Two-sided bounds on the three lowest D° levels of charges −2/3, −1, +3 with masses 4, 1, ∞

Particles 1, 2 and 3 have charges −2/3, −1, +3 and masses 4, 1, ∞, and move in continuous space. With ħ = 1,
H = p₁²/8 + p₂²/2 − 2/r₁ − 3/r₂ + 2/(3r₁₂),
where r₁ and r₂ are measured from particle 3.
The D° sector has L = 2 and odd parity. It has no s orbitals, so its continuum starts at E∞ = −2, the 2p energy of the pair (1, 3). Enclose its lowest levels E₁ ≤ E₂ ≤ E₃, relative to the binding energies Bₖ = E∞ − Eₖ.

Bounds and the final ranges are rounded outwards (lower ends down, upper ends up). Gaps, shortfalls and percentages in the text come from the printed numbers, unless stated otherwise.

Dropping the repulsion. Removing the positive term 2/(3r₁₂) lowers every level and leaves the hydrogenic energies −8/n₁² − 4.5/n₂², of which those with both particles above 2p lie in the continuum. So E₁ ≥ −2.50000 (2p3d), E₂ ≥ −2.28125 (2p4d), E₃ ≥ −2.18000 (2p5d) and E₄ ≥ −2.12500 (2p6d). Particle 1's orbital is named first, and the two are coupled to L = 2. The radial functions begin 2p ∝ r₁ exp(−4r₁), 3d ∝ r₂² exp(−r₂), 4d ∝ r₂²(1 − 0.25r₂) exp(−0.75r₂), 5d ∝ r₂²(1 − 0.4r₂ + 0.0343r₂²) exp(−0.6r₂) and 6d ∝ r₂²(1 − 0.5r₂ + (1/14)r₂² − 0.00298r₂³) exp(−0.5r₂).

Bazley's projection. Part of the repulsion can be put back: summed over the lowest j of these states, Cauchy–Schwarz gives 1/r₁₂ ≥ Σ |m⟩(D⁻¹)ₘₙ⟨n| with Dₘₙ = ⟨m|r₁₂|n⟩. For 2p3d, 2p4d, 2p5d and 2p6d,
D ≈ [3.56, −1.11, −0.434, −0.254; −1.11, 7.03, −2.05, −0.803; −0.434, −2.05, 11.5, −3.16; −0.254, −0.803, −3.16, 17.0],
(2/3)D⁻¹ ≈ [0.202, 0.0375, 0.0164, 0.00784; 0.0375, 0.109, 0.0236, 0.0101; 0.0164, 0.0236, 0.0666, 0.0137; 0.00784, 0.0101, 0.0137, 0.0424],
whose diagonal keeps 93%, 89%, 84% and 77% of their mean repulsions 0.218, 0.123, 0.0791 and 0.0550. Adding such a matrix, unrounded, to the j energies and diagonalizing gives the bounds below, for some of the j tried. States left out keep their energies, and are named in brackets where they set a bound.
j | up to | E₁ ≥ | E₂ ≥ | E₃ ≥ | E₄ ≥
1 | 2p3d | −2.31283 | −2.28125 (2p4d) | −2.18000 (2p5d) | −2.12500 (2p6d)
2 | 2p4d | −2.31062 | −2.18000 (2p5d) | −2.17404 | −2.12500 (2p6d)
3 | 2p5d | −2.30982 | −2.17482 | −2.12500 (2p6d) | −2.10834
4 | 2p6d | −2.30945 | −2.17444 | −2.11159 | −2.09184 (2p7d)
5 | 2p7d | −2.30924 | −2.17422 | −2.11147 | −2.07725
14 | 2p16d | −2.30881 | −2.17378 | −2.11114 | −2.07708

Temple and Lehmann. Take the bound on E₄, rounded down, as ρ = −2.0771. No level lies between E₃ and ρ, so (H − E₃)(H + 2.0771) ≥ 0. Any ψ with ⟨H⟩ < −2.0771 and variance σ² then gives E₃ ≥ ⟨H⟩ − σ²/(−2.0771 − ⟨H⟩). Temple's bound uses the third Rayleigh–Ritz function, and Lehmann's the function that maximizes the right-hand side, among
ψ = [Aw₂P(Ω) + Aw₁P(Ω − 2)] exp(−4r₁ − 0.61r₂) + [Aw₂P(Ω − 1) + Aw₁P(Ω − 2)] exp(−4.6r₁ − 4.6r₂),
where wⱼ = xⱼ + iyⱼ, A = w₁z₂ − z₁w₂, and each P(n) is any polynomial of degree n in r₁, r₂, r₁₂ (absent for n < 0). For φ = Aw₂ exp(−4r₁ − 0.61r₂), with θᵢ the angle at particle i,
Hφ/φ ≈ −2.18605 − 1.17/r₂ + 2/(3r₁₂),
[H, r₁₂]φ/φ ≈ −3.5/r₁₂ + cos θ₁ + 0.61 cos θ₂ + w₁/(w₂r₁₂),
so a factor 1 + (4/15)r₁₂ cancels φ's pole at r₁₂ = 0. The table gives the Ritz upper bound, that function's variance, the two lower bounds, and the gap from Lehmann to Ritz.
Ω | terms | Ritz | σ² | Temple | Lehmann | gap/B₃ | seconds
1 | 5 | −0.85 | 0.425 | – | – | – | 0.01
2 | 16 | −2.07759 | 0.0169 | −37 | −2.173 | 0.87 | 0.06
3 | 38 | −2.10558 | 0.00349 | −2.23 | −2.119 | 0.12 | 0.1
4 | 75 | −2.10897 | 6.82e-4 | −2.131 | −2.1101 | 0.010 | 0.3
5 | 131 | −2.109356 | 8.21e-5 | −2.1120 | −2.10949 | 0.0012 | 0.8
6 | 210 | −2.109387 | 7.74e-6 | −2.10963 | −2.109402 | 1.4e-4 | 2
Up to Ω = 1 the Ritz value exceeds −2.0771, so no lower bound is given. Interval arithmetic certifies −2.109402 ≤ E₃ ≤ −2.109387, and the upper bound gives the scale B₃ ≈ 0.1094.

A certificate of 10 terms:
ψ = (1 − 0.11r₂ + 0.073r₁₂ − 0.051r₂² − 0.003r₁r₂ − 0.021r₂r₁₂ + 0.003r₁r₁₂ + 0.0053r₂³ + 0.0014r₂²r₁₂) Aw₂ exp(−4r₁ − 0.61r₂) + (2.9r₂r₁₂) Aw₂ exp(−4.6r₁ − 4.6r₂)
has ⟨H⟩ ≈ −2.1041 and σ² ≈ 4.51e-4. Subtracting 4.51e-4/0.027 gives E₃ ≥ −2.121, which is 0.11 B₃ short of the upper bound. Refitting without each term in turn, with unrounded coefficients, multiplies the shortfall by 3.6, 1.2, 1.4, 2.1, 1.0, 1.3, 1.0, 4.0, 1.2, 1.3. With so few terms the bound is still weaker than Bazley's −2.11114.

Lehmann's bound on E₃ at Ω = 4, with other proved values of ρ, each rounded down, and its shortfall from the upper bound −2.109387:
level that ρ bounds, and how | ρ | E₃ ≥ | shortfall/B₃
E₄, Bazley, j = 3 | −2.10834 | −2.172 | 0.57
E₄, as above | −2.0771 | −2.1101 | 0.0065

Level 2. The lower bound on E₃, rounded down, now serves as ρ = −2.1095, with
ψ = [Aw₂P(Ω) + Aw₁P(Ω − 2)] exp(−4r₁ − 0.76r₂) + [Aw₂P(Ω − 1) + Aw₁P(Ω − 2)] exp(−4.6r₁ − 4.6r₂). Its first term has Hφ/φ ≈ −2.2888 − 0.72/r₂ + 2/(3r₁₂).
Ω | terms | Ritz | σ² | Temple | Lehmann | gap/B₂ | seconds
1 | 5 | −2.14 | 0.0121 | −2.54 | −2.31 | 0.99 | 0.01
2 | 16 | −2.1680 | 0.00286 | −2.217 | −2.1769 | 0.052 | 0.05
3 | 38 | −2.17086 | 4.86e-4 | −2.1788 | −2.17161 | 0.0044 | 0.09
4 | 75 | −2.171097 | 4.92e-5 | −2.17190 | −2.171191 | 5.5e-4 | 0.3
5 | 131 | −2.171111 | 4.33e-6 | −2.171182 | −2.171122 | 6.4e-5 | 0.6
6 | 210 | −2.17111194 | 2.94e-7 | −2.1711168 | −2.1711130 | 6.2e-6 | 2
At Ω = 2, by the unrounded values, Lehmann gives up about 0.0014 in ⟨H⟩ to cut σ² from 0.00286 to 5.80e-4. So −2.1711130 ≤ E₂ ≤ −2.17111194, and the upper bound gives the scale B₂ ≈ 0.1711.

A certificate of 9 terms:
ψ = (1 − 0.19r₂ + 0.11r₁₂ + 0.021r₂² − 0.01r₁r₂ + 0.01r₁r₁₂ − 0.017r₁₂² − 0.0061r₂³ + 0.00073r₁₂³) Aw₂ exp(−4r₁ − 0.76r₂)
has ⟨H⟩ ≈ −2.17045 and σ² ≈ 1.08e-4. Subtracting 1.08e-4/0.06095 gives E₂ ≥ −2.1723, which is 0.0069 B₂ short of the upper bound. Refitted without each term in turn, the shortfall grows by factors of 32, 3.4, 2.8, 1.4, 1.1, 1.1, 2.1, 6.4, 1.5.

Uncertified moments of three trial functions for E₂, where a cusp is the mean logarithmic slope of ψ/A at contact:
function | Ritz, Ω = 2 | Lehmann, Ω = 2 | Ritz, Ω = 6
⟨r₁⟩ | 0.6256 | 0.6256 | 0.6255
⟨r₂⟩ | 8.001 | 7.615 | 8.941
⟨r₁₂⟩ | 8.036 | 7.652 | 8.971
⟨1/r₁₂⟩ | 0.1610 | 0.1749 | 0.1454
cusp in r₁ (Kato's value: −4) | −4.000 | −4.000 | −4.000

Level 1. The lower bound on E₂, rounded down, now serves as ρ = −2.172, with
ψ = [Aw₂P(Ω) + Aw₁P(Ω − 2)] exp(−4r₁ − r₂) + [Aw₂P(Ω − 1) + Aw₁P(Ω − 2)] exp(−4.6r₁ − 4.6r₂). Its first term has Hφ/φ ≈ −2.5 + 2/(3r₁₂).
Ω | terms | Ritz | σ² | Temple | Lehmann | gap/B₁ | seconds
0 | 1 | −2.2818 | 0.00969 | −2.371 | −2.371 | 0.29 | 0.01
1 | 5 | −2.3030 | 0.00177 | −2.317 | −2.3077 | 0.015 | 0.01
2 | 16 | −2.30466 | 2.34e-4 | −2.3065 | −2.30508 | 0.0014 | 0.05
3 | 38 | −2.304754 | 2.51e-5 | −2.30495 | −2.304817 | 2.1e-4 | 0.1
4 | 75 | −2.3047589 | 2.20e-6 | −2.304776 | −2.3047649 | 2.0e-5 | 0.3
5 | 131 | −2.30475911 | 1.58e-7 | −2.3047604 | −2.30475961 | 1.6e-6 | 0.7
6 | 210 | −2.304759124 | 1.59e-8 | −2.30475925 | −2.304759183 | 1.9e-7 | 2
At Ω = 2, by the unrounded values, Lehmann gives up about 1.8e-4 in ⟨H⟩ to cut σ² from 2.34e-4 to 7.93e-5. So −2.304759183 ≤ E₁ ≤ −2.304759124, and the upper bound gives the scale B₁ ≈ 0.3048.

A certificate of 8 terms:
ψ = (1 + 0.17r₁₂ + 0.058r₂² − 0.042r₁r₂ + 0.042r₁r₁₂ − 0.029r₁₂² + 0.0018r₁₂³) Aw₂ exp(−4r₁ − r₂) + (−0.029) Aw₁ exp(−4r₁ − r₂)
has ⟨H⟩ ≈ −2.304690 and σ² ≈ 4.88e-5. Subtracting 4.88e-5/0.13269 gives E₁ ≥ −2.30506, which is 9.9e-4 B₁ short of the upper bound. Refitted without each term in turn, the shortfall grows by factors of 85, 6.3, 39, 1.8, 1.8, 2.6, 1.6, 1.3.

Where the slack in E₁ is. By quadrature, each range of the larger distance holds these shares of the Ritz function's probability and variance:
max(r₁, r₂) | probability at Ω = 4 | σ² at Ω = 2 | σ² at Ω = 4
below 0.2 | < 0.1% | 0.8% | 1.3%
0.2 to 1 | 0.1% | 58.2% | 59.8%
1 to 5 | 66.7% | 34.1% | 29.1%
5 to 10 | 32.7% | 5.5% | 8.9%
above 10 | 0.5% | 1.4% | 0.9%

Bazley's slack. At j = 14, with an eigenvector of about 0.963 2p3d − 0.26 2p4d − 0.055 2p5d − 0.026 2p6d + …, the bound E₁ ≥ −2.30881 falls short of the best upper bound by 0.013 B₁. By the unrounded bounds, adding the single state 3p3d recovers 0.75% of the shortfall, 3d3p 1.7%, 3p4d 0.031%, 3d4p 0.013%, 3d4f 5.1% and 4p3d 0.069%. These gains needn't add, and these states together recover 7.7%.

What follows. Far out, particle 2 feels −7/(3r), so B = 49/(18ν²) defines an effective quantum number ν. The last 3 columns show how far each lower bound falls short of the best upper one, divided by that level's scale.
k | Bₖ | ν | no repulsion | Bazley | Lehmann
1 | 0.304759124 to 0.304759183 | 2.988 to 2.989 | 0.64 | 0.013 | 1.9e-7
2 | 0.17111194 to 0.17111300 | 3.988 to 3.989 | 0.64 | 0.016 | 6.2e-6
3 | 0.109387 to 0.109402 | 4.988 to 4.989 | 0.65 | 0.016 | 1.4e-4